Temple and Schur bounds for Mn₄ as a cubane

Sites 1, 3, 4 are Mn⁴⁺ (s = 3/2); site 2 is Mn³⁺ (s = 2). H = Σ J Sᵢ·Sⱼ over 6 bonds (model values, cm⁻¹):
J = 60 on 2–3, 2–4
J = 40 on 1–2
J = −11 on 1–4, 3–4
J = −10 on 1–3
Bound E(S), the lowest energy of total spin S, and find the ground state's spin.

Bounds are rounded outwards (lower ones down, upper ones up), and the squared elements w and the terms of Schur's sum are rounded up. Errors and differences come from the printed numbers.

With S(…) summing spins, H is H₀ = −10 S₁·S₃ − 11 S(1,3)·S₄ + 60 S(1,3,4)·S₂ plus V = −20 S₁·S₂. If S(1,3) and S(1,3,4) have spins a and b, H₀ has Kambe's levels ε = 0.5 a(a+1) − 35.5 b(b+1) + 30 S(S+1) − 121.875. Also −20 S₁·S₂ ≥ −20×(3/2)×2 = −60.

By Weyl, a sector's nth level is at least its nth ε − 60; ρ is this bound for n = 2. Its first Kambe state has ⟨H⟩ = η ≥ E, where each bond of V adds J × projection factors × the dot product of the groups it joins. V's squared elements w to other states follow from 6j symbols, and only nonzero ones are listed. Temple gives E ≥ η − Σw/(ρ − η) if η < ρ. The Schur complement gives E ≥ L if L < ρ and Σ w/(ε − 60 − L) ≤ η − L.

S = 5/2, 12 multiplets: (a, b) = (3, 9/2) at ε = −732, (2, 7/2) at −415.5, (3, 7/2) at −412.5, (1, 5/2) at −169, …
  η = −732 − 20×(1/3)×(−11) = −1976/3, between −658.6667 and −658.6666, and ρ = −475.5.
  To (2, 7/2) at −415.5: w = 20²×25/24 < 416.67
  To (3, 7/2) at −412.5: w = 20²×25/72 < 138.89
  Temple: E ≥ −658.6667 − 555.56/183.1666 ≥ −661.70.
  Schur: L = −661.64 works, as 416.67/186.14 + 138.89/189.14 ≤ 2.2385 + 0.7344 = 2.9729 ≤ 2.9733.

S = 3/2, 11 multiplets: (a, b) = (2, 7/2) at ε = −565.5, (3, 7/2) at −562.5, (1, 5/2) at −319, (2, 5/2) at −317, …
  η = −565.5 − 20×(2/7)×(−9) = −7197/14, between −514.072 and −514.071, and ρ = −622.5.
  To (3, 7/2) at −562.5: w = 20²×27/49 < 220.5
  To (1, 5/2) at −319: w = 20²×48/35 < 548.6
  To (2, 5/2) at −317: w = 20²×12/49 < 97.96
  To (3, 5/2) at −314: w = 20²×3/490 < 2.449
  Temple fails, as η ≥ ρ.
  Schur: L = −624.55 works, as 220.5/2.05 + 548.6/245.55 + 97.96/247.55 + 2.449/250.55 ≤ 107.561 + 2.235 + 0.396 + 0.01 = 110.202 ≤ 110.478.

S = 7/2, 10 multiplets: (a, b) = (3, 9/2) at ε = −522, (2, 7/2) at −205.5, (3, 7/2) at −202.5, (1, 5/2) at 41, …
  η = −522 − 20×(1/3)×(−15/2) = −472, and ρ = −265.5.
  To (2, 7/2) at −205.5: w = 20²×33/16 = 825
  To (3, 7/2) at −202.5: w = 20²×11/16 = 275
  Temple: E ≥ −472 − 1100/206.5 ≥ −477.33.
  Schur: L = −477.18 works, as 825/211.68 + 275/214.68 ≤ 3.898 + 1.281 = 5.179 ≤ 5.18.

Diagonalization certifies −660.69775 ≤ E(5/2) ≤ −660.69774. Errors from that upper end, relative to η − E ≈ −658.6666 + 660.69774 = 2.03114, with Schur and Ritz keeping the lowest Kambe states exactly:
  Weyl: ≥ −792 (6464%)
  Temple: ≥ −661.70 (49%)
  1 state: ≥ −661.64 (46%), ≤ −658.6666 (100%)
  2 states: ≥ −661.00 (15%), ≤ −660.14 (27%)
  3 states: ≥ −660.7011 (0.17%), ≤ −660.673 (1.2%)
  5 states: ≥ −660.69796 (0.011%), ≤ −660.6965 (0.061%)

For other spins Weyl gives E(1/2) ≥ −469 from (1, 5/2), E(9/2) ≥ −312 from (3, 9/2), E(11/2) ≥ 18 from (3, 9/2), and no less for the rest. So S = 5/2 is lowest, by between −624.55 + 660.69774 = 36.14774 and −514.071 + 660.69775 = 146.62675 cm⁻¹.